Stability against breakup of a biexciton with hole masses 10 and 1 and electron masses 5 and 1.5 in a plane

Four point charges move in a continuous plane, with H = Σ pᵢ²/2mᵢ + Σᵢ<ⱼ qᵢqⱼ/rᵢⱼ and ħ = 1. Particles 1 to 4 have charges +1, −1, −1, +1 and masses 10, 5, 1.5, 1. E is the bottom of the spectrum, at zero total momentum. Labels such as 12 name groups of particles. Is there a bound state, and by how much?

All bounds are rounded outwards (lower ones down, upper ones up), with T and the required −V rounded up. Percentages come from the printed numbers and, except the first trial function's, are rounded down.

By the HVZ theorem the continuum starts at the lowest breakup into two fragments. A trial energy proves binding only against lower bounds on those. A fragment with no attraction counts as 0, and a pair with attraction −g/r and ν = 1/mᵢ + 1/mⱼ has −2g²/ν. Triples are bounded below by a verified local energy (Barta) or by their pairs. Upper bounds come from Gaussians or from their own breakups. Rounded outwards:
12: g = 1, ν = 0.3, energy [−6.6667, −6.6666]
13: g = 1, ν = 23/30, energy [−2.6087, −2.6086]
24: g = 1, ν = 1.2, energy [−1.6667, −1.6666]
34: g = 1, ν = 5/3, energy −1.2
123: [−6.6816, −6.6666], not shown to be below its pair 12
124: [−6.6807, −6.6666], not shown to be below its pair 12
134: [−2.6215, −2.6090], at least 0.011% below its pair 13
234: [−1.7292, −1.7174], at least 3.0% below its pair 24

The breakups are:
fragments | their charges | energy
12 + 34 | 0, 0 | [−7.8667, −7.8666]
124 + 3 | +1, −1 | [−6.6807, −6.6666]
123 + 4 | −1, +1 | [−6.6816, −6.6666]
13 + 24 | 0, 0 | [−4.2754, −4.2752]
134 + 2 | +1, −1 | [−2.6215, −2.6090]
234 + 1 | −1, +1 | [−1.7292, −1.7174]
14 + 23 | +2, −2 | 0
The lowest is 12 + 34.

A first trial function is exp(−Σ aᵢⱼrᵢⱼ²), with a₁₂ = 17, a₁₃ = 0.018, a₂₄ = 0.0073, a₃₄ = 0.56 and the rest zero. Its kinetic energy is Σaν ≈ (17 × 0.3 + 0.018 × 23/30 + 0.0073 × 1.2 + 0.56 × 5/3) ≈ 6.06. Each ⟨1/r⟩ is √(2π/Ω), where Ω is the pair's resistance in a network of conductances aᵢⱼ: Ω₁₂ = 0.05881, Ω₁₃ = 39.68, Ω₁₄ = 40.43, Ω₂₃ = 39.70, Ω₂₄ = 40.45, Ω₃₄ = 1.769. The potential energy is −10.34 − 0.3979 + 0.3942 + 0.3978 − 0.3941 − 1.885 ≈ −12.23. The total, about −6.17, is 22% short of −7.8667.

Sums of such Gaussians, with every aᵢⱼ locally optimized as a random search adds terms, under a growing cap on their widths, give in ball arithmetic the upper bounds U. Margins are relative, and rounded down.
Gaussians | U | margin below −7.8667 | seconds
1 | −6.16 | −21.7% | 0.08
3 | −7.51 | −4.54% | 0.3
8 | −7.82 | −0.594% | 0.8
20 | −7.8624 | −0.0547% | 1.6
60 | −7.8683 | 0.0203% | 2.7
200 | −7.8708 | 0.0521% | 8.8
With one Gaussian, this search's gain over the function above is lost in the rounding.

U first passes −7.8667 with 60 Gaussians. The system is bound, by at least 0.00410. A separate splitting of H into triples gives E ≥ −8.236, so the binding energy is at most 0.370.

In the last trial state (⟨1/r⟩ is rounded so as to raise the energy, and ⟨r⟩ is uncertified):
pairs | qᵢqⱼ | ⟨1/r⟩ | ⟨r⟩ | ⟨r⟩ of the pair alone
12 | −1 | 13.285 | 0.151 | 0.150
13 | −1 | 0.57564 | 4.53 | 0.383
14 | +1 | 0.51495 | 4.56 | –
23 | +1 | 0.53742 | 4.54 | –
24 | −1 | 0.53443 | 4.56 | 0.600
34 | −1 | 2.3987 | 0.833 | 0.833
Its potential energy is thus V ≤ −15.741, and its kinetic energy is found to be T ≤ 22.131/m₁ + 22.099/m₂ + 0.75696/m₃ + 0.73343/m₄. For other masses the same state, best dilated, gives E ≤ −V²/(4T). That proves binding if it's below each breakup whose fragments don't have opposite charges, since a 1/r tail binds any that do. For example:
change | T | E ≤ | those breakups ≥ | verdict
m₁ × 0.97 | 7.9395 | −7.802 | −7.799 (12 + 34) | bound
m₁ × 1.03 | 7.8066 | −7.934 | −7.933 (12 + 34) | bound
m₂ × 0.97 | 8.0077 | −7.735 | −7.732 (12 + 34) | bound
m₂ × 1.03 | 7.7423 | −8.000 | −7.999 (12 + 34) | bound
m₃ × 0.97 | 7.8866 | −7.854 | −7.853 (12 + 34) | bound
m₃ × 1.03 | 7.8563 | −7.884 | −7.881 (12 + 34) | bound
m₄ × 0.97 | 7.8937 | −7.847 | −7.845 (12 + 34) | bound
m₄ × 1.03 | 7.8497 | −7.891 | −7.889 (12 + 34) | bound
At the original masses it's enough that −V ≥ 15.738 > √(4 × 7.8710 × 7.8667). The repulsions add up to at most 1.053 and can only raise thresholds, so they could all be 0.28% stronger.